Casimir bounds for a Heisenberg magnet on an infinite decorated chain of four sites per cell

Site i has spin sᵢ and spin vector Sᵢ (ħ = 1). H is the sum of h over all shifts of the site numbers by multiples of 4. Enclose the ground-state energy per cell, e₀, for
  (a) h = S₁·S₂ + S₁·S₆ + S₂·S₄ + S₂·S₅ + S₂·S₇ + S₃·S₄ + S₃·S₆, with spin 5/2 on sites 1 and 4; 1/2 on sites 2 and 3
  (b) h = S₁·S₂ + S₁·S₆ + S₂·S₄ + S₂·S₅ + S₂·S₇ + S₃·S₄ + S₃·S₆, with spin 5/2 on sites 1 and 2; 1/2 on sites 3 and 4

Bounds are rounded outwards (lower ones down, upper ones up). Percentages come from the rounded numbers as printed.

(a) Giving each term its own lowest eigenvalue, e₀ ≥ −41/4. Larger blocks can do better, and the addition of angular momenta solves some of them. Translates of a term count as the same term.

If the spins of two groups of sites add up to p ≥ q, the scalar product of their spin vectors is at least −q(p + 1). Allowing stars (a site with some of its neighbours), write h as the sum of the left sides in
  S₃·S₄ ≥ −(1/2)·(7/2) = −7/4
  S₆·(S₁ + S₃ + S₅ + S₈ + S₉ + S₁₁) ≥ −(1/2)·12 = −6
So e₀ ≥ −31/4 = −7.75. Allowing bipartite blocks (two groups with every bond between them) gains nothing.

For an upper bound, take the state, repeated every eight sites, with
  S₄ and S₃ coupled to spin 2 up, with scalar product −7/4 and ⟨S₃ᶻ⟩ = −1/3, ⟨S₄ᶻ⟩ = 7/3
  S₅ + S₉ (spin 5) and S₆ + S₁₀ (spin 1) coupled to spin 4 up, with scalar product −6 and ⟨S₅ᶻ⟩ = ⟨S₉ᶻ⟩ = 12/5, ⟨S₆ᶻ⟩ = ⟨S₁₀ᶻ⟩ = −2/5
  S₈ and S₇ coupled to spin 2 up, with scalar product −7/4 and ⟨S₇ᶻ⟩ = −1/3, ⟨S₈ᶻ⟩ = 7/3
The moments follow from a rule: if spins p and q are coupled to total spin S with Sᶻ = S, the first has the mean z component [S(S+1) + p(p+1) − q(q+1)]/(2S + 2). In a group of sites at its largest spin p, Sᵢ acts as sᵢ/p times the group's spin, and an inner bond gives sᵢsⱼ. A bond between separate factors of the state gives ⟨Sᵢᶻ⟩⟨Sⱼᶻ⟩. Two cells give e₀ ≤ [−3/2 + (12/5)·(−2/5) + (−2/5)·(7/3) + (−2/5)·(12/5) + (−2/5)·(−1/3) − 7/4 + (−1/3)·(−2/5) − 3/2 − 3/2 + (−2/5)·(7/3) − 3/2 + (−2/5)·(−1/3) − 7/4 + (−1/3)·(−2/5)]/2 = −1913/300 ≤ −6.3766.

Hence −7.75 ≤ e₀ ≤ −6.3766, a gap of 22% of the trial energy's depth below the spectrum's mean (at 0).

(b) Term by term, e₀ ≥ −129/4.

Allowing stars, write h as the sum of the left sides in
  S₃·S₄ ≥ −(1/2)·(3/2) = −3/4
  S₆·(S₁ + S₃ + S₅ + S₈ + S₉ + S₁₁) ≥ −(5/2)·10 = −25
So e₀ ≥ −103/4 = −25.75. Allowing bipartite blocks gains nothing.

For an upper bound, take the state, repeated every four sites, with
  S₁ᶻ = 5/2, S₂ᶻ = −5/2, S₃ᶻ = S₄ᶻ = 1/2
This gives ⟨h⟩ = (5/2)·(−5/2) + (5/2)·(−5/2) + (−5/2)·(1/2) + (−5/2)·(5/2) + (−5/2)·(1/2) + (1/2)·(1/2) + (1/2)·(−5/2) = −89/4 = −22.25.

Hence −25.75 ≤ e₀ ≤ −22.25, a gap of 16% of the trial energy's depth below the spectrum's mean (at 0).